Sturmian bounds for HeH₁₂¹³⁺ as a centred octahedron with a larger concentric octahedron

Nucleus 1 (charge 2) is at the origin; nuclei 2–7 (charge 1) are 0.8 from the origin along ±x, ±y and ±z; nuclei 8–13 (charge 1) are 1.6 from the origin along ±x, ±y and ±z. They are held fixed. An electron in ℝ³, at distances r₁, …, r₁₃ from them, has H = −½Δ − 2/r₁ − 1/r₂ − … − 1/r₁₃ in atomic units. We enclose its ground energy E.

Bounds are rounded outwards (lower ones down, upper ones up), and the ratios Mv/v up for E's lower bound and down for its upper one. Gaps and percentages of −E come from the printed bounds.

The point group Oh makes the sites within {2–7} and {8–13} equivalent. The table gives the distances Rᵢⱼ, the potential of the other charges Zⱼ, and ⟨H⟩ (rounded up) in each nucleus's own 1s orbital. Distances, overlaps and matrices are shown rounded, but used unrounded.
site | to 1 | to 2–7 | to 8–13 | Σ Zⱼ/Rᵢⱼ | 1s energy
1 | – | 0.8 (×6) | 1.6 (×6) | 11.3 | −12.4
2 | 0.8 | 1.13 (×4), 1.6 | 0.8, 1.79 (×4), 2.4 | 10.6 | −8.66
8 | 1.6 | 0.8, 1.79 (×4), 2.4 | 2.26 (×4), 3.2 | 7.23 | −6.89
Site 1 gives E ≤ −12.4, and merging all 14 units of charge gives E ≥ −98.

In the inner product of −½Δ + k²/2, k/rᵢ = Σₙ Pᵢₙ/n, where Pᵢₙ projects on the n² Sturmians of shell n about site i (hydrogen orbitals, all with exponent k). So H ≥ −k²/2 exactly when K = Σ ZᵢPᵢₙ/n is at most k (Birman–Schwinger). Past shell N, replacing 1/n by 1/(N+1) raises K and gives a lower bound on E, while replacing it by 0 gives an upper bound. As Σₙ Pᵢₙ = 1, either leaves a finite matrix.

For N = 1, K ≤ 7 + ½Σ ZᵢPᵢ₁, and that sum's nonzero eigenvalues are those of Mᵢⱼ = S(Rᵢⱼ)Zⱼ, with the overlap S(R) = (1+kR)e^(−kR). For a positive v, the top one lies between the least and greatest (Mv)ᵢ/vᵢ (Collatz–Wielandt). At k = 8.1, S(0.8) = 0.011, S(1.13) = 0.0011 and the rest are under 0.0005. Here are M, with its columns summed over equivalent sites, and a v:
M | 1 | 2–7 | 8–13 | v | Mv/v
1 | 2 | 0.069 | <0.001 | 1 | 2.070
2 | 0.023 | 1.004 | 0.012 | 1 | 1.039
8 | <0.001 | 0.012 | 1.000 | 1 | 1.012
So K ≤ 7 + 2.070/2 ≤ 8.1, and E ≥ −32.805.
For the upper bound, K ≥ Σ ZᵢPᵢ₁. At k = 2.95, S(0.8) = 0.317, S(1.13) = 0.154, S(1.6) = 0.051, S(1.79) = 0.032, S(2.26) = 0.0097, S(2.4) = 0.0068 and S(3.2) = 0.00083. Here are M, with its columns summed over equivalent sites, and a v:
M | 1 | 2–7 | 8–13 | v | Mv/v
1 | 2 | 1.904 | 0.306 | 6 | 3.002
2 | 0.635 | 1.667 | 0.452 | 3 | 3.087
8 | 0.102 | 0.452 | 1.040 | 1 | 3.008
So K reaches 3.002 ≥ 2.95, and E ≤ −4.35125.

More shells, with k tuned, give these bounds in interval arithmetic. Only functions invariant under Oh are needed, as the ground state is positive.
N | functions | tail 14/(N+1) | lower | upper | gap/(−E) | time
1 | 3 | 7 | −32.1 | −4.4 | 216% | 30 ms
2 | 8 | 14/3 | −18.5 | −7.1 | 89% | 30 ms
3 | 15 | 7/2 | −14.6 | −9.3 | 41% | 30 ms
4 | 24 | 14/5 | −13.5 | −10.8 | 21% | 30 ms
6 | 56 | 2 | −12.93 | −12.50 | 3.3% | 40 ms
8 | 106 | 14/9 | −12.876 | −12.776 | 0.78% | 50 ms
12 | 280 | 14/13 | −12.854 | −12.827 | 0.21% | 0.2 s
16 | 582 | 14/17 | −12.849 | −12.836 | 0.10% | 0.6 s
20 | 1046 | 2/3 | −12.8462 | −12.8397 | 0.051% | 1.6 s
From N = 12 to 20 the gap falls like N^−2.8. The upper bound passes site 1's −12.4 by N = 6. An uncertified Ritz calculation in 568 Gaussians gives −12.8435.

A cut only misprices the weight beyond it. Here, uncertified, are the N = 20 trial state's weights ⟨Pᵢₙ⟩ in percent, the Gaussians' ⟨1/rᵢ⟩ = −∂E/∂Zᵢ, and the same derivative of the N = 2 lower bound.
site | n=1 | 2 | 3 | 4 | 5 | 6 | 7 | n>7 | ⟨1/rᵢ⟩ | at N=2
1 | 57.2 | 35.0 | 7.1 | 0.2 | 0.4 | <0.1 | <0.1 | 0.1 | 2.43 | 5.54
2 | 6.4 | 24.1 | 40.4 | 23.9 | 3.3 | 0.6 | 0.3 | 1.0 | 1.21 | 1.97
8 | 0.1 | 1.0 | 5.8 | 18.6 | 31.9 | 26.6 | 9.3 | 6.7 | 0.626 | 1.88
So ⟨−½Δ⟩ ≈ −12.84 + 2×2.43 + 6×1.21 + 6×0.626 ≈ 3.0. Cutting only some sites from 16 shells to 2 drops the lower bound from −12.85 to −16.20 for {8–13} (26% of −E), −13.52 for {2–7} (5.2%) and −12.86 for {1} (0.078%).

Multiplying every length by t, at N = 16, with the nuclear repulsion U ≥ 64.63/t:
t | E | gap/(−E) | E + U at least
0.25 | [−34.5117, −34.5085] | 0.0093% | 224
0.5 | [−21.5307, −21.5253] | 0.025% | 107
0.75 | [−15.9733, −15.9650] | 0.052% | 70.2
1 | [−12.849, −12.836] | 0.10% | 51.7
1.25 | [−10.840, −10.821] | 0.18% | 40.8
1.5 | [−9.441, −9.416] | 0.27% | 33.6
2 | [−7.634, −7.586] | 0.63% | 24.6
E rises with t (Lieb–Simon), so each row's lower bound holds out to the next, starting from −98 at t = 0. That keeps E + U above He⁺'s −2 for all t ≤ 2.